Is there a complete gap above band 1 of a hexagonal lattice with plane group p6?

An atom in the infinite continuum has H = −∇² + V with

V = −0.8 [cos x + cos y + cos(x − y)] + 0.3 [cos 2x + cos 2y + cos(2x − 2y)] + 0.3 [cos(4x − y) + cos(3x − 4y) + cos(x + 3y)].

The coordinates are the phases bᵢ·r of the cell's reciprocal basis, so ∇² = ∂x² + ∂x∂y + ∂y², with energies in units of ħ²b₁²/2m. Reciprocal vectors G = (h, j) have integer entries, and |G|² = h² + hj + j². Bound Δ = min E₂(k) − max E₁(k), over the whole Brillouin zone of the primitive cell.

Bounds are rounded outwards (lower ones down, upper ones up), and squared distances are rounded up. Percentages and bounds on Δ come from the printed numbers, unless marked “before rounding” or “by slope”.

Term by term V ≥ −(0.8×3 + 0.3×3 + 0.3×3) = −4.2, and subdividing the cell proves V ≥ v = −2.08. Treated as separate oscillators (uncertified), the wells give no gap above band 1, to the digits shown.

well at (in units of π) | per primitive cell | V | curvatures κ | quanta √(2κ) | lowest level
(0.35, 0.10) | 6 | −2.07 | 2.64, 4.55 | 2.30, 3.02 | 0.59
(2/3, 4/3) | 2 | 0.30 | 3.23, 3.23 | 2.54, 2.54 | 2.84

Symmetry and time reversal leave 1/6 of the zone, a triangle with corners Γ = (0, 0), K′ = (2/3, −1/3) and K = (1/3, 1/3), where |k|² ≤ 1/3. Plane waves up to a cutoff give upper bounds. On the rest H(k) ≥ d(G) = (|G| − |k|max)² − 2.08. If every d exceeds 0.3, subtracting Σ V|G⟩⟨G|V/(d − 0.3) over them (Schur) gives a lower matrix, whose levels below 0.3 are lower bounds at every k. Where a coarse search puts the edges, the two matrices give:

G² up to | waves | least d | E₁ at K′ | E₂ at M = (1/2, 0)
3 | 13 | (√4 − 0.577)² − 2.08 ≈ −0.1 | ≤ −0.798, no lower bound | ≤ 0.223, no lower bound
4 | 19 | (√7 − 0.577)² − 2.08 ≈ 2.2 | [−0.879, −0.831] | [0.025, 0.086]
13 | 55 | (√16 − 0.577)² − 2.08 ≈ 9.6 | [−0.8512, −0.8462] | [0.0593, 0.0637]
27 | 97 | (√28 − 0.577)² − 2.08 ≈ 20.1 | [−0.849734, −0.849645] | [0.06056, 0.06081]
49 | 187 | (√52 − 0.577)² − 2.08 ≈ 41.9 | [−0.849719, −0.849718] | [0.060601, 0.060602]

With 187 waves, the symmetry points and corners show that Δ ≤ 0.061 + 0.85 = 0.911:

k | levels for V = 0 | E₁ | E₂
Γ | 0, 1 (×6) | [−0.867, −0.866] | [0.167, 0.168]
M = (1/2, 0) | 1/4 (×2) | [−0.852, −0.851] | [0.060, 0.061]
K′ | 1/3 (×3) | [−0.850, −0.849] | [0.091, 0.092]

In between, use that H(k) − |k|² is affine in k. Cut the domain into six cells and freeze the lowest state of each centre. Its energy is at least E₁ and convex in k, so the corners prove E₁ ≤ −0.816:

corners | top Ritz value there
Γ, (1/3, −1/6), (1/6, 1/6) | −0.841, −0.831, −0.831
(1/6, 1/6), (1/3, −1/6), (1/3, 1/12) | −0.842, −0.829, −0.843
(1/6, 1/6), (1/3, 1/12), K | −0.840, −0.844, −0.816
(1/3, −1/6), (1/2, 0), (1/3, 1/12) | −0.827, −0.833, −0.844
(1/3, −1/6), K′, (1/2, 0) | −0.827, −0.820, −0.823
(1/3, 1/12), (1/2, 0), K | −0.843, −0.835, −0.818

For E₂, cut the domain afresh, and in each cell add to the lower matrix a large multiple of the projector on the centre's lowest state. That has rank one, so the least eigenvalue μ is still at most E₂. For any point c, μ − |k − c|² is concave in k, so its least value at the corners bounds the whole cell. With rounded entries this gives E₂ ≥ 0.032:

corners | μ there | c | squared distance to c | least difference
Γ, (1/3, −1/6), (1/6, 1/6) | 0.143, 0.081, 0.081 | (0.25, 0) | 0.063, 0.021, 0.021 | 0.060
(1/6, 1/6), (1/3, −1/6), (1/3, 1/12) | 0.101, 0.098, 0.067 | (0.33, 0.02) | 0.025, 0.035, 0.005 | 0.062
(1/6, 1/6), (1/3, 1/12), K | 0.086, 0.075, 0.059 | (0.29, 0.26) | 0.036, 0.026, 0.011 | 0.048
(1/3, −1/6), (1/2, 0), (1/3, 1/12) | 0.096, 0.043, 0.075 | (0.47, −0.03) | 0.057, 0.003, 0.017 | 0.039
(1/3, −1/6), K′, (1/2, 0) | 0.077, 0.062, 0.051 | (0.53, −0.14) | 0.045, 0.030, 0.017 | 0.032
(1/3, 1/12), (1/2, 0), K | 0.066, 0.058, 0.061 | (0.42, 0.16) | 0.021, 0.020, 0.023 | 0.038

Conversely, E₁ ≥ −0.8497188 at K and E₂ ≤ 0.0606015 at M = (1/2, 0), so Δ ≤ 0.9103203. The slack is the distance to that, as a share of its size. Now bisect the worst cell repeatedly, each half keeping its parent's bound if that is better. Here the corner values and distances aren't rounded. For comparison, the last column uses only that √(E + 2.08) has slope at most 1 in k, with at least as many cells.

cells | max E₁ ≤ | min E₂ ≥ | Δ ≥ | slack | time | Δ ≥, by slope
1 + 1 | −0.737 | −0.102 | 0.635 | 30% | 31 ms | −0.779
6 + 6 | −0.816 | 0.033 | 0.849 | 6.7% | 0.2 s | 0.025
24 + 24 | −0.8420 | 0.0587 | 0.9007 | 1.1% | 0.9 s | 0.467
100 + 100 | −0.84893 | 0.06060 | 0.90953 | 0.087% | 3.3 s | 0.693
400 + 100 | −0.8497178 | 0.0606011 | 0.9103189 | 0.00015% | 6.1 s | 0.807

So 0.9103189 ≤ Δ ≤ 0.9103203, and the gap is complete. Before rounding, the cutoff's uncertainty in the two levels behind the upper bound makes up 67% of this interval. Discarding the cells whose bounds rule them out puts the maximum within 0.012 of K and the minimum within 0.0046 of M = (1/2, 0), up to symmetry, so the gap is indirect.

The same proof at other depths gives:

V scaled by | max E₁ | min E₂ | Δ
0.25 | [0.095, 0.097] | [0.320, 0.322] | [0.223, 0.227]
0.5 | [−0.193, −0.190] | [0.320, 0.321] | [0.510, 0.514]
0.75 | [−0.512, −0.511] | [0.231, 0.232] | [0.742, 0.744]
1 | [−0.8497188, −0.8497178] | [0.0606011, 0.0606015] | [0.9103189, 0.9103203]